Building a superpotential for a Gaussian shell, one function at a time

In the continuum in three dimensions, H = −∇² + V(r) (ħ = 1, mass ½), with V(r) = −2e^(−(r − 5)²). Bound the lowest level E with ℓ = 0 and with ℓ = 1 by factorizing H. Errors are relative to the binding energy.

Bounds are rounded outwards (lower ones down, upper ones up). Errors come from the printed numbers, unless stated otherwise.

For ℓ = 0 and any φ(r), let A = d/dr − 1/r + φ. On reduced radial functions H = A†A + L, where L = V + φ′ + 2φ/r − φ², so E ≥ inf L (Barta), as A†A ≥ 0. If the solution of Au = 0 has a finite norm and energy, it gives the upper bound ⟨L⟩. Maximizing inf L is a convex problem. Of 27 candidate terms, each step adds the one that does best and can be rounded and proved in interval arithmetic, with near ties going to the shorter formula. A few of the others, picked by rank, are compared with it, using unrounded and uncertified optima. The tables give each step's bounds, L at a few radii, and the time to round and prove the lower bound. Errors are measured from the middle of the node count's interval.

1. Alone, r/√(400 + r²) leaves an error of 101%. Using r/(400 + r²) instead would make it about the same, and using r e^(−0.0025r²) instead would make it about the same. With φ = r/√(400 + r²), L = 3/√(400 + r²) − 2e^(−(r − 5)²) − r²/(400 + r²) − r²/(400 + r²)^(3/2) ≥ −1.917, tightest at r ≈ 5.0. Here u = r exp(−√(400 + r²)).
2. Adding r e^(−0.5r) removes 7.6% of the error. That gain would be 69% as large with r e^(−0.04r²), under 1% with 1/√r and under 1% with a constant. With φ = 1.3r/√(400 + r²) − 0.6r e^(−0.5r), L = 3.9/√(400 + r²) − 1.8e^(−0.5r) + 0.3r e^(−0.5r) − 2e^(−(r − 5)²) − 1.69r²/(400 + r²) + 1.56r²e^(−0.5r)/√(400 + r²) − 0.36r²e^(−r) − 1.3r²/(400 + r²)^(3/2) ≥ −1.844, tightest at r ≈ 5.0. Here u = r exp(−1.3√(400 + r²) − 2.4e^(−0.5r) − 1.2r e^(−0.5r)).
3. Adding 1/(5 + r) removes 36% of the error. That gain would be 85% as large with e^(−0.05r), 19% with r/√(1 + r²) and 6.0% with 1/r. The term r/√(400 + r²) drops out. With φ = −5.6r e^(−0.5r) + 25/(5 + r), L = 50/(r(5 + r)) − 16.8e^(−0.5r) + 2.8r e^(−0.5r) − 650/(5 + r)² − 2e^(−(r − 5)²) + 280r e^(−0.5r)/(5 + r) − 31.36r²e^(−r) ≥ −1.522, tightest at r ≈ 5.0 and 12.

A validated node count gives −0.9546 < E < −0.9545.
step | lower | error | upper | error | L(2) | L(4.2) | L(5) | L(5.8) | L(8) | time
1 | −1.917 | 101% | −0.528 | 45% | 0.139 | −0.952 | −1.916 | −0.992 | −0.005 | 30 ms
2 | −1.844 | 93% | −0.572 | 40% | −0.346 | −0.934 | −1.844 | −0.905 | 0.028 | 80 ms
3 | −1.522 | 59% | −0.883 | 7.5% | −1.360 | −0.700 | −1.520 | −0.780 | −0.780 | 60 ms

Refitting without one term multiplies the final unrounded error by 1.8 (r e^(−0.5r)) and 1.9 (1/(5 + r)). At step 3 the dual optimum (uncertified), the lowest-energy distribution that these terms can't rule out, puts probabilities 0.075, 0.845 and 0.080 at r ≈ 1.64, 5.03 and 12.0. Its ⟨r⟩ ≈ 5.33 and ⟨V⟩ ≈ −1.69 compare with the true 5.00 and −1.31.

For ℓ = 1, L = V + φ′ + 4φ/r − φ².

1. Alone, r/(400 + r²) leaves an error of 103%. Using r e^(−0.0025r²) instead would make it about the same, and using r/√(100 + r²) instead would make it about the same. With φ = 42r/(400 + r²), L = −2e^(−(r − 5)²) + 210/(400 + r²) − 1848r²/(400 + r²)² ≥ −1.763, tightest at r ≈ 5.0. Here u = r² (400 + r²)⁻²¹.
2. Adding r/(4 + r²) removes 10% of the error. That gain would be 102% as large with r e^(−0.5r) (a longer formula, which leaves nearly the same error). With φ = 59r/(400 + r²) − 1.9r/(4 + r²), L = −9.5/(4 + r²) − 2e^(−(r − 5)²) + 295/(400 + r²) + 0.19r²/(4 + r²)² + 224.2r²/((4 + r²)(400 + r²)) − 3599r²/(400 + r²)² ≥ −1.672, tightest at r ≈ 0, 5.0 and 23. Here u = r² (4 + r²)^(0.95) (400 + r²)^(−59/2).
3. Adding 1/(10 + r) removes 19% of the error. That gain would be 91% as large with e^(−0.1r). The term r/(400 + r²) drops out. With φ = −28r/(4 + r²) + 80/(10 + r), L = 320/(r(10 + r)) − 140/(4 + r²) − 2e^(−(r − 5)²) − 6480/(10 + r)² + 4480r/((10 + r)(4 + r²)) − 728r²/(4 + r²)² ≥ −1.517, tightest at r ≈ 5.1 and 15.

A validated node count gives −0.8664 < E < −0.8663.
step | lower | error | upper | error | L(3) | L(4.2) | L(5) | L(5.9) | L(8) | time
1 | −1.763 | 103% | −0.539 | 38% | 0.377 | −0.739 | −1.762 | −0.747 | −0.097 | 20 ms
2 | −1.672 | 93% | −0.662 | 24% | 0.150 | −0.706 | −1.671 | −0.652 | −0.117 | 40 ms
3 | −1.517 | 75% | −0.757 | 13% | −0.187 | −0.486 | −1.508 | −0.708 | −0.632 | 60 ms

At step 3 the dual optimum (uncertified), the lowest-energy distribution that these terms can't rule out, puts probabilities 0.091, 0.894 and 0.015 at r ≈ 1.78, 5.08 and 15.3. Its ⟨r⟩ ≈ 4.93 and ⟨V⟩ ≈ −1.78 compare with the true 5.06 and −1.32.

These factorizations alone put the excitation energy below 0.8.